Is there a gap in a qubit chain with the moves 0110 ↔ 1010 and 1011 ↔ 1110?

Each site of an infinite chain has the states |0⟩, |1⟩, and H = Σhᵢ, where hᵢ acts on 4 consecutive sites as P₁ + P₂ + 2P₃, with orthogonal projectors on
P₁: |0110⟩ + 2|1010⟩
P₂: |1011⟩ − |1110⟩
P₃: the span of |0001⟩, |1100⟩, |1101⟩
Bound Δ, the infimum of the positive spectrum over all finite defects and domain walls between zero-energy states.

All bounds are rounded outwards (lower ones down, upper ones up). The percentage width comes from the printed bounds, as does the percentage after “at least”, which is rounded down.

The moves conserve the count N(1). Up to period 3, the repeating patterns on which no term acts are 0, 1 and 001.

Upper bounds. H maps a finite defect in such patterns only to other shapes and positions of it, and any positive level among these is at least Δ. A search of hundreds of defects for low levels gave these examples:
- …000 11 000… and …000 101 000… form a closed class, which stays in place. On it 5H = [[21,2], [2,14]]. Here the lowest level is (35 − √65)/10 ≤ 2.694.
- …000 111… cannot move. On it H = 2.
- …010010 1 000… and …100100 011 000… form a closed class, which stays in place. On it 5H = [[4,2], [2,21]]. Here the lowest level is (25 − √305)/10 ≤ 0.7536.
- …010010 111… reaches more than 1000 shapes. Keeping 3, 10, 40, 200, 1000 of them, always adding the narrowest neighbour (widths up to 5, 19, 79, 399, 1999), and minimizing ⟨H²⟩/⟨H⟩, which ignores zero modes, gives Δ ≤ 0.4011, 0.400001, 0.400001, 0.400001, 0.400001.

On 5 sites, h₁+h₂ splits the strings on which it acts into connected classes:
00001 (and 5 more with this spectrum): 2
00110 01010 (and 1 more with this spectrum): [[1,2], [2,4]]/5, eigenvalues 0, 1
01100 10100 (and 1 more with this spectrum): [[11,2], [2,4]]/5, characteristic polynomial 5x² − 15x + 8, eigenvalues (15 − √65)/10, (15 + √65)/10
10110 11010 11100: [[7,4,−5], [4,28,0], [−5,0,25]]/10, characteristic polynomial 10x³ − 60x² + 103x − 38, eigenvalues 0.505, 2.59, 2.90
10111 11101 (and 1 more with this spectrum): [[1,−1], [−1,5]]/2, characteristic polynomial x² − 3x + 1, eigenvalues (3 − √5)/2, (3 + √5)/2

On 7 sites, h₁+h₂+h₃+h₄ has these lowest classes:
0001100 0010100 (and 1 more with this spectrum): [[21,2], [2,4]]/5, characteristic polynomial 5x² − 25x + 16, eigenvalues (25 − √305)/10, (25 + √305)/10
0010110 0011010 0011100 0100110 0101010: [[7,4,−5,0,0], [4,30,0,0,4], [−5,0,25,0,0], [0,0,0,2,4], [0,4,0,4,16]]/10, characteristic polynomial 250x⁵ − 2000x⁴ + 5525x³ − 6060x² + 2197x − 152, eigenvalues 0.0896, 0.508, 1.61, 2.61, …
0010111 0011101: [[1,−1], [−1,5]]/2, characteristic polynomial x² − 3x + 1, eigenvalues (3 − √5)/2, (3 + √5)/2
0011000 0101000 (and 5 more with this spectrum): [[11,2], [2,4]]/5, characteristic polynomial 5x² − 15x + 8, eigenvalues (15 − √65)/10, (15 + √65)/10
the 16 strings connected to 0011011: eigenvalues 0.374, 0.558, 1.17, 1.54, …
0101111 0111011 0111110: [[1,−1,0], [−1,6,−1], [0,−1,1]]/2, characteristic polynomial (2x − 1)(2x² − 7x + 2), eigenvalues (7 − √33)/4, 1/2, (7 + √33)/4
1011111 1110111 1111101 (and 1 more with this spectrum): [[1,−1,0], [−1,6,−1], [0,−1,5]]/2, characteristic polynomial 4x³ − 24x² + 39x − 12, eigenvalues 0.399, 2.23, 3.37

A short certificate, checked exactly, is M = 0.16{h₁,h₂} + 0.72{h₂,h₃} + 0.12{h₃,h₄} + 0.87{h₁,h₃} + 0.13{h₂,h₄} + {h₁,h₄} + ΣᵢΣ_P aᵢ(P) g(P) Pᵢ ≥ 0, where h = Σg(P) P:
projector | g | a₁, a₂, a₃, a₄ | g − Σa
P₁ | 1 | 0.15, 0.22, 0.1, 0.19 | 0.34
P₂ | 1 | 0.18, 0.39, 0.07, 0.02 | 0.34
P₃ | 2 | 0.01, 0.1, 1.34, 0.21 | 0.34
The anticommutators have total weight 1 at each distance up to 3, as in H², and farther terms commute and have products ≥ 0. So the translates of M add up to at most H² − 0.34H, and Δ ≥ 0.34.

Lower bounds. Let εₘ be the least nonzero level of m consecutive terms with open ends. Terms more than 3 apart commute, so their products are ≥ 0, and ‖h‖ ≤ 2. Squaring the block and adding its translates, as Knabe did, then gives Δ ≥ (mεₘ − 3² × 2)/(m − 3), which no length below makes positive. More flexibly, a semidefinite program makes Σᵢⱼhᵢhⱼ/(m − |i − j|) − γΣhᵢ/m + Y⊗1 − 1⊗Y ≥ 0 on the block, where Y acts on the excited states of m − 1 terms, within each class of strings that they connect. Over all translates Y cancels and only distant products are missing, so H² ≥ γH and Δ ≥ γ.
m | largest matrix | εₘ ≥ | in the class of | unknowns in Y | γ | seconds
4 | 16 | 0.0895 | 0010110 | 97 | 0.399999 | 0.2
5 | 30 | 0.0915 | 00010110 | – | not run | 0.03
6 | 59 | 0.0915 | 100010110 | – | not run | 0.05
7 | 117 | 0.0915 | 0100010110 | – | not run | 0.09
8 | 253 | 0.0915 | 00100010110 | – | not run | 0.2

What mattered at m = 4. Each version of that inequality is limited by a worst block state (uncertified), whose products at distance 0, 1, … add up to about the best γ, in units of its energy. With Y = 0 it has ≈0, 53, 3, 44% of its energy on successive terms, whereas Y forces equal shares.
version | % of its energy in the leading parts of h | products by distance | γ
Y = 0 | P₁: 97, P₃: 3, the rest: <1 | 1.028, −0.137, −1.662, ≈0 | none
full | P₂: 80, P₃: 20 | 1.200, −0.640, −0.160, ≈0 | 0.399999

So 0.399999 ≤ Δ ≤ 0.400001, a width of under 0.001% of the upper bound. The level ε₈ ≤ 0.0916, with ≈0, ≈0, ≈0, 1, ≈0, 55, 1, 43% of its energy on successive terms, lies at least 77% below Δ: the ends put it inside the bulk gap.